Proving Temple's hypothesis for ¹Σ⁺, ³Σ⁺ and ³Π in He₂H³⁺ (line with spacings R and 5R/4, R = 1.25 bohr)

Two electrons move in the continuum around fixed nuclei: H, He(1) and He(2) lie on a line in that order, with spacings R and 5R/4, where R = 1.25. In atomic units Ĥ = h₁ + h₂ + 1/r₁₂, with h = −∇²/2 − 1/r_H − 2/r_He(1) − 2/r_He(2). Energies omit the nuclear repulsion, 2/1.25 + 4/1.5625 + 2/2.8125 ≈ 4.871. The point group is C∞v, of whose rotations about the z axis only multiples of 45° are used to sort the states. In each of the sectors ¹Σ⁺ (totally symmetric), ³Σ⁺ and ³Π (transforming like x), the levels are E₀ ≤ E₁ ≤ …, with each multiplet counted once. How much repulsion must a bound on E₁ keep for Temple's inequality to bound E₀?

Bounds are rounded outwards (lower ones and ρ down, upper ones up). Gaps and widths come from the printed numbers, and the gaps are rounded up.

For a normalized ψ of K symmetrized correlated Gaussians, λ = ⟨Ĥ⟩ is an upper bound and r = (Ĥ − λ)ψ is the residual. If λ < ρ ≤ E₁, then (Ĥ − E₀)(Ĥ − ρ) ≥ 0, which gives Temple's E₀ ≥ λ − ‖r‖²/(ρ − λ). Even with half its kinetic energy, h is certified to stay above −6.5. So with T the electrons' kinetic energy and any s > 0, Ĥ + c ≥ (T + s)/2 for c = 13 + s/2. Dividing the product by Ĥ + c discounts the residual's short wavelengths, and gives the weighted bound E₀ ≥ λ − μ(ρ + c)/(ρ − λ) for a certified μ ≥ 2⟨r|(T + s)⁻¹|r⟩. Both norms are rounded up far enough to cover the rounding of λ.

The states of h below −0.553 are counted by the eigenvalues above 1 of its Birman–Schwinger kernel. Expanding that in 1950 Sturmians, with a bound on the rest, shows that eigenvalue number 32 is at most 0.977, so there are only 31: 11×σ + 6×π + 3×δ + φ. Gaussian orbitals |i⟩ approximate those, and 5×σ + 3×π + δ more, marked °, allow for correlation. Bounds on their residuals prove h ≥ Σ eᵢ|i⟩⟨i| − 0.553(1 − P), where P projects on all 44. These are the main ones used below, with their radius about the centre of charge, their mean inverse distance from each kind of centre (which shows where they sit) and their e:

orbital | √⟨r²⟩ | ⟨1/r_H⟩ | ⟨1/r_He(1)⟩ | ⟨1/r_He(2)⟩ | e
1σ | 0.959 | 0.69 | 1.76 | 0.97 | −4.184
2σ | 1.35 | 0.57 | 1.02 | 1.72 | −3.388
3σ | 1.92 | 1.23 | 0.87 | 0.51 | −2.104
1π | 1.72 | 0.50 | 0.72 | 0.60 | −1.991
4σ | 2.3 | 0.44 | 0.58 | 0.59 | −1.566
2π | 2.4 | 0.48 | 0.51 | 0.53 | −1.368
5σ | 2.9 | 0.34 | 0.48 | 0.61 | −1.349
3π | 3.6 | 0.32 | 0.40 | 0.34 | −1.038
6σ | 3.9 | 0.45 | 0.41 | 0.28 | −0.999
5π | 4.7 | 0.27 | 0.29 | 0.29 | −0.762
9σ | 5.1 | 0.21 | 0.28 | 0.32 | −0.750
10σ | 6.5 | 0.26 | 0.25 | 0.18 | −0.601
8π° | 3.0 | 0.52 | 0.68 | 0.70 | −0.340
13σ° | 3.0 | 0.45 | 0.91 | 0.88 | −0.287
14σ° | 3.0 | 0.57 | 1.25 | 1.07 | −0.047

Without repulsion a configuration has its bare energy, the sum of its e. A state with an electron outside P is only known to lie above −4.184 − 0.553 = −4.737, a ceiling on every bound from these orbitals. Bazley's projection restores part of the repulsion: by Cauchy–Schwarz, 1/r₁₂ is at least the operator that is (Q r₁₂ Q)⁻¹ on a set Q of configurations and 0 elsewhere, so that replacement lowers every level. A bound is set either by an eigenvalue of the matrix inside Q or by something left outside. Q starts from the lowest two configurations. Each later step adds the lowest one outside if that holds the bound down, and otherwise the one that gains most at that step. The first few give a certificate: with their bare energies D on a diagonal and a rounded matrix M ≥ Q r₁₂ Q, completing squares in D + M⁻¹ − x leaves as many negative ones as there are eigenvalues below x. That is done with the exact M⁻¹ and shown rounded, without terms under 0.0005, and rounding M and x can leave it a little below the table's row for the same configurations. The conclusions use each table's last row, and not these short certificates. Each table also shows how far below λ the two bounds on E₀ fall with that ρ, rounded up.

¹Σ⁺ has 16·17/2 (σ⊗σ) + 9·10/2 (π⊗π) + 4·5/2 (δ⊗δ) + 1·2/2 (φ⊗φ) = 192 configurations. With K = 256 (21 s), λ = −7.4049604, ‖r‖² = 0.108, s = 2, c = 14 and μ = 5.61×10⁻⁶.

added to Q | its bare energy | ρ set by | ρ | ρ − λ | Temple gap | weighted gap
nothing |  | 1σ 2σ | −7.572 | −0.1670396 | no bound | no bound
(1σ)² | −4.184 − 4.184 = −8.368 | Q's matrix | −7.549 | −0.1440396 | no bound | no bound
1σ 2σ | −4.184 − 3.388 = −7.572 | (2σ)² | −6.776 | 0.6289604 | 0.172 | 0.0000645
(2σ)² | −3.388 − 3.388 = −6.776 | Q's matrix | −6.701 | 0.7039604 | 0.154 | 0.0000582
1σ 5σ | −4.184 − 1.349 = −5.533 | Q's matrix | −6.683 | 0.7219604 | 0.150 | 0.0000569
1σ 13σ° | −4.184 − 0.287 = −4.471 | Q's matrix | −6.672 | 0.7329604 | 0.148 | 0.0000561
1σ 9σ | −4.184 − 0.750 = −4.934 | Q's matrix | −6.661 | 0.7439604 | 0.146 | 0.0000554
all 192 |  | Q's matrix | −6.580 | 0.8249604 | 0.131 | 0.0000505

In this order it takes two configurations to lift ρ above λ. For the first three, with x = −6.702:

rows of M | rows of M⁻¹, to four decimals | diagonal of D + M⁻¹ − x
1.222  −0.187  −0.320 | 0.8790  0.1005  0.1730 | −0.7870
−0.187  1.203  0.251 | 0.1005  0.8732  −0.1264 | 0.0032
−0.320  0.251  1.480 | 0.1730  −0.1264  0.7345 | 0.6605

The quadratic form is about −0.787(v₁ − 0.128v₂ − 0.220v₃)² + 0.699(v₃ − 0.149v₂)² + 0.0005v₂². Outside Q nothing is below 1σ 3σ at −6.288, so E₁ ≥ −6.702, against the table's −6.701.

³Σ⁺ has 16·15/2 (σ⊗σ) + 9·8/2 (π⊗π) + 4·3/2 (δ⊗δ) = 162 configurations. With K = 256 (22 s), λ = −6.9737272, ‖r‖² = 0.0991, s = 2, c = 14 and μ = 3.63×10⁻⁶.

added to Q | its bare energy | ρ set by | ρ | ρ − λ | Temple gap | weighted gap
nothing |  | 1σ 3σ | −6.288 | 0.6857272 | 0.145 | 0.0000409
1σ 2σ | −4.184 − 3.388 = −7.572 | 1σ 3σ | −6.288 | 0.6857272 | 0.145 | 0.0000409
1σ 3σ | −4.184 − 2.104 = −6.288 | Q's matrix | −5.787 | 1.1867272 | 0.0836 | 0.0000252
1σ 6σ | −4.184 − 0.999 = −5.183 | Q's matrix | −5.779 | 1.1947272 | 0.0830 | 0.0000250
2σ 3σ | −3.388 − 2.104 = −5.492 | Q's matrix | −5.774 | 1.1997272 | 0.0827 | 0.0000249
1σ 14σ° | −4.184 − 0.047 = −4.231 | Q's matrix | −5.769 | 1.2047272 | 0.0823 | 0.0000249
1σ 10σ | −4.184 − 0.601 = −4.785 | Q's matrix | −5.765 | 1.2087272 | 0.0820 | 0.0000248
all 162 |  | Q's matrix | −5.741 | 1.2327272 | 0.0804 | 0.0000244

Dropping the repulsion already gives ρ > λ. For the first three, with x = −5.779:

rows of M | rows of M⁻¹, to four decimals | diagonal of D + M⁻¹ − x
1.843  −0.080  −0.028 | 0.5437  0.0231  0.0066 | −1.2493
−0.080  2.000  −0.420 | 0.0231  0.5130  0.0576 | 0.0040
−0.028  −0.420  3.755 | 0.0066  0.0576  0.2728 | 0.8688

The quadratic form is about −1.249(v₁ − 0.019v₂ − 0.005v₃)² + 0.869(v₃ + 0.066v₂)² + 0.0006v₂². Outside Q nothing is below 1σ 4σ at −5.750, so E₁ ≥ −5.779.

³Π has 16·9 (σ⊗π) + 9·4 (π⊗δ) + 4·1 (δ⊗φ) = 184 configurations. With K = 256 (37 s), λ = −5.599772, ‖r‖² = 0.111, s = 2, c = 14 and μ = 3.11×10⁻⁵. This ψ also reaches ³Φ, which Bazley's bound puts above −4.737.

added to Q | its bare energy | ρ set by | ρ | ρ − λ | Temple gap | weighted gap
nothing |  | 1σ 2π | −5.552 | 0.047772 | 2.33 | 0.005500
1σ 1π | −4.184 − 1.991 = −6.175 | 1σ 2π | −5.552 | 0.047772 | 2.33 | 0.005500
1σ 2π | −4.184 − 1.368 = −5.552 | 2σ 1π | −5.379 | 0.220772 | 0.503 | 0.001215
2σ 1π | −3.388 − 1.991 = −5.379 | 1σ 3π | −5.222 | 0.377772 | 0.294 | 0.000723
1σ 3π | −4.184 − 1.038 = −5.222 | Q's matrix | −5.141 | 0.458772 | 0.242 | 0.000601
1σ 5π | −4.184 − 0.762 = −4.946 | Q's matrix | −5.134 | 0.465772 | 0.239 | 0.000592
1σ 8π° | −4.184 − 0.340 = −4.524 | Q's matrix | −5.128 | 0.471772 | 0.236 | 0.000585
all 184 |  | Q's matrix | −5.114 | 0.485772 | 0.229 | 0.000569

Dropping the repulsion already gives ρ > λ. For the first three, with x = −5.142:

rows of M | rows of M⁻¹, to four decimals | diagonal of D + M⁻¹ − x
1.929  −0.032  −0.073 | 0.5193  0.0085  0.0194 | −0.5137
−0.032  2.414  −0.198 | 0.0085  0.4177  0.0407 | 0.0077
−0.073  −0.198  2.045 | 0.0194  0.0407  0.4936 | 0.2566

The quadratic form is about −0.514(v₁ − 0.016v₂ − 0.038v₃)² + 0.257(v₃ + 0.160v₂)² + 0.0013v₂². Outside Q nothing is below 1σ 3π at −5.222, so E₁ ≥ −5.222.

Below, E₀ is enclosed by λ and the smallest gap. Separate Ritz calculations bound E₁ from above. The width of E₀'s enclosure is given relative to the ionization energy (the ion's ground energy, from a separate trial function, less this level's upper bound: −4.182 + 7.404 = 3.222 for ¹Σ⁺, −4.182 + 6.973 = 2.791 for ³Σ⁺, −4.182 + 5.599 = 1.417 for ³Π).

sector | leading configurations of E₀ → E₁ (uncertified) | E₀ | width | E₁ | E₁ − E₀
¹Σ⁺ | (1σ)² (91%) → 1σ 2σ (88%) | [−7.4050109, −7.4049604] | 0.0016% | [−6.58, −6.519] | [0.824, 0.887]
³Σ⁺ | 1σ 2σ (99%) → 1σ 3σ (96%) | [−6.9737516, −6.9737272] | 0.00087% | [−5.741, −5.731] | [1.232, 1.243]
³Π | 1σ 1π (97%) → 1σ 2π (92%) | [−5.600341, −5.599772] | 0.040% | [−5.114, −5.102] | [0.485, 0.499]

The second Ritz value of ψ's Gaussians, −5.719 in ³Σ⁺ and −5.096 in ³Π, is above E₁ and would be a false ρ. The lowest triplet is ³Σ⁺, as the same methods give ³Π ≥ −5.600341, ³Δ ≥ −4.952 and at least −4.737 in every other sector.